Extinction rate of a population with threshold infection and gap filling

Each site of an infinite chain is empty (0) or holds a particle (1). Strings of adjacent sites change as follows:
1 → 0 at rate 1
100 → 110, 001 → 011 and 101 → 111 at rate 0.5 each
101 → 111 at rate 2
Bound the gap α above the empty state: the supremum of the rates at which the mean particle number decays exponentially from every finite start.

Bounds are rounded outwards (lower ones down, upper ones up). The percentage width comes from the printed bounds.

Let [w] count the occurrences of a pattern w, with * for any site, and let a prime denote the expected rate of change. Empty sites can be eliminated, as in [10] = [1] − [11]. Then
[1]′ = −[11] + 1.5[1*1] − 1.5[111]
[11]′ = [1] − 3[11] + 4[1*1] − 4[111]

Lower bounds. These equations need not close. It is enough to find a combination F, at least a multiple of the particle number, with F′ ≤ −γF in every finite configuration; then α ≥ γ.
- F = [1] has F′ = −[11] + 1.5[1*1] − 1.5[111]. On the configurations 1, 11, 101, 111, 1001, 1011, 1101, 1111, −F′/F is 0, 0.50, −0.75, 0.67, 0, −0.17, −0.17, 0.75. In general −F′ + 1.5F = 2.5[11] + 1.5[001] ≥ 0, which does not show decay.
- F = 50[1] − 19[11] = 31[1] + 19[01] has F′ = −19[1] + 7[11] − [1*1] + [111]. On the configurations 1, 11, 101, 111, 1001, 1011, 1101, 1111, −F′/F is 0.38, 0.38, 0.39, 0.38, 0.38, 0.39, 0.39, 0.38. In general −F′ − 0.38F = 0.22[11] + [101] ≥ 0, so α ≥ 0.38.

Upper bounds. Ending the process once its particles span more than 3 sites only speeds the decay. The shapes 1, 11, 101, 111 then have the generator G = [[−2,1,0,0], [2,−3,0,1], [2,0,−5.5,2.5], [0,2,1,−4]]. The vector f = (33, 44, 32, 36) has −Gf = (22, 30, 20, 24) ≤ 0.682f, so α ≤ 0.682. Widths 2, 4, 6, 9, 12 with f optimized give 1.00, 0.531, 0.427, 0.3908, 0.3848 (the last in 4 s).

An F with F′ ≥ −γF likewise gives α ≤ γ. Linear programs over the patterns up to each length, verified in integers, give:
length | α ≥ | α ≤ | seconds
1 | fails (≈ −1.5) | 1.00 | 0.2
2 | 0.3819 | 0.3916 | 0.2
3 | 0.38314 | 0.3880 | 0.2
4 | 0.38344 | 0.3861 | 0.2
5 | 0.38352 | 0.3850 | 0.3
6 | 0.38355 | 0.38430 | 0.6
8 | 0.38356 | 0.38378 | 9

So 0.38356 ≤ α ≤ 0.38378, a width of 0.057% of the upper bound. Of the lengths tried, 2 is the first to prove exponential extinction.